12 repelling beads joined by 15 springs

Classical beads a to l move in three dimensions. Each of the springs ab, al, bc, bf, bj, cd, de, ef, fg, fj, gh, hi, ij, jk, kl has the energy r²/2, and each of the 66 pairs of beads adds 1/r³, r being their distance. Springs can cross. Enclose the lowest energy E₀.

Bounds are rounded outwards (lower ones down, upper ones up), the best c down, and energies in other dimensions up. Unless stated otherwise, gaps come from the printed bounds.

For any w > 0, 1/r³ ≥ m(w) − wr²/2 with m = (5/2)(w/3)^(3/5), and equality at w = 3/r⁵. Giving each pair a weight w leaves Σ m(w) plus a quadratic form in the positions, with the matrix Ω = L − L(w), where L is the springs' graph Laplacian and L(w) that of the weights. So Ω ⪰ 0 proves E₀ ≥ Σ m(w).

Equal weights. The degrees are 2, 4, 2, 2, 2, 4, 2, 2, 2, 4, 2, 2, and det(λ − L) = λ(λ − 2)²(λ − 4)(λ⁴ − 11λ³ + 38λ² − 46λ + 15)². Its lowest nonzero root, 0.5121, must cover the eigenvalue 12w of L(w), so w = 0.04267 (rounded down) and E₀ ≥ 12.86.

Paths. There are 15, 24, 18, 9 pairs at graph distances D = 1, 2, 3, 4. Try w = c/D⁵. By Cauchy–Schwarz a pair's r² is at most D times the sum of r² along a shortest path, so it loads each spring there by c/D⁴, shared equally among such paths. The loads, divided by c, are
ab bc ef fg ij jk: 1 + 4/16 + (11/2)/81 + 3/256 = 1.3296
bf bj fj: 1 + 4/16 + 4/81 + 2/256 = 1.3072
al cd de gh hi kl: 1 + 2/16 + (3/2)/81 + 2/256 = 1.1513
Loads up to 1 keep Ω ⪰ 0, so c ≈ 0.7521. The unrounded c gives m ≈ 1.0900, 0.1363, 0.0404, 0.0170 and E₀ ≥ 20.50. Testing Ω directly allows c = 0.8212, for 21.61.

Free weights. E is convex in the Gram matrix of the beads, so its minimum in 11 dimensions is easy to find, and its unrounded distances give the best w, here rounded down.
pairs | D | r | w | m | r in 3D
ab bc ef fg ij jk | 1 | 1.371 | 0.619 | 0.9697988 | 1.37
al cd de gh hi kl | 1 | 1.296 | 0.82 | 1.1480362 | 1.30
bf bj fj | 1 | 1.366 | 0.63 | 0.9801027 | 1.37
ac eg ik | 2 | 2.081 | 0.0769 | 0.2774745 | 2.07–2.08
af bg bi cj ej fk | 2 | 2.679 | 0.0217 | 0.1298802 | 2.67–2.70
aj be bk cf fi gj | 2 | 2.129 | 0.0686 | 0.2590966 | 2.12–2.14
ak ce gi | 2 | 1.959 | 0.103 | 0.3306508 | 1.95–1.96
bd bl df fh hj jl | 2 | 2.287 | 0.0479 | 0.2088664 | 2.29–2.30
ad cl dg eh hk il | 3 | 3.290 | 0.00778 | 0.0701867 | 3.27–3.31
ae ai cg ck ei gk | 3 | 3.424 | 0.00637 | 0.0622517 | 3.41–3.46
ag ci ek | 3 | 3.908 | 0.00329 | 0.0418779 | 3.91–3.96
bh dj fl | 3 | 3.337 | 0.00724 | 0.0672218 | 3.34–3.36
ah ch di dk el gl | 4 | 4.353 | 0.00192 | 0.0303143 | 4.34–4.39
dh dl hl | 4 | 4.442 | 0.00173 | 0.0284770 | 4.44–4.47
Ω has the diagonal 0.265, 1.218, 0.265, 0.234, 0.265, 1.218, 0.265, 0.234, 0.265, 1.218, 0.265, 0.234, and exact elimination finds only the positive pivots 0.265, 0.671, 0.134, 0.04, 0.103, 0.255, 0.105, 0.007, 0.005, 0.003, 0.004. So E₀ ≥ 22.447. Weights of 14 digits (0.02 s) give 22.46257, and with the best of 150 descents in 3D,
22.46257 ≤ E₀ ≤ 22.46318.

Relative to the upper bound, the gap is 43% with equal weights, 8.7% with paths, 3.8% with the best c and 0.0027% with free weights. The relaxed optimum spans 4 dimensions (numerically), with Σx² = 22.2, 22.2, 0.343, 0.343 along its principal axes. The trial has Σx² = 22.4, 22.3, 0.513. Of the gap, from unrounded values, 28.4% is the quadratic form Ω, and the tangents lose 71.6%, led by the rows of ac (13.9%), ae (10.5%) and aj (9.7%). The best energies found in 1D (50.8187) and in 2D (22.4651) obey the same bound.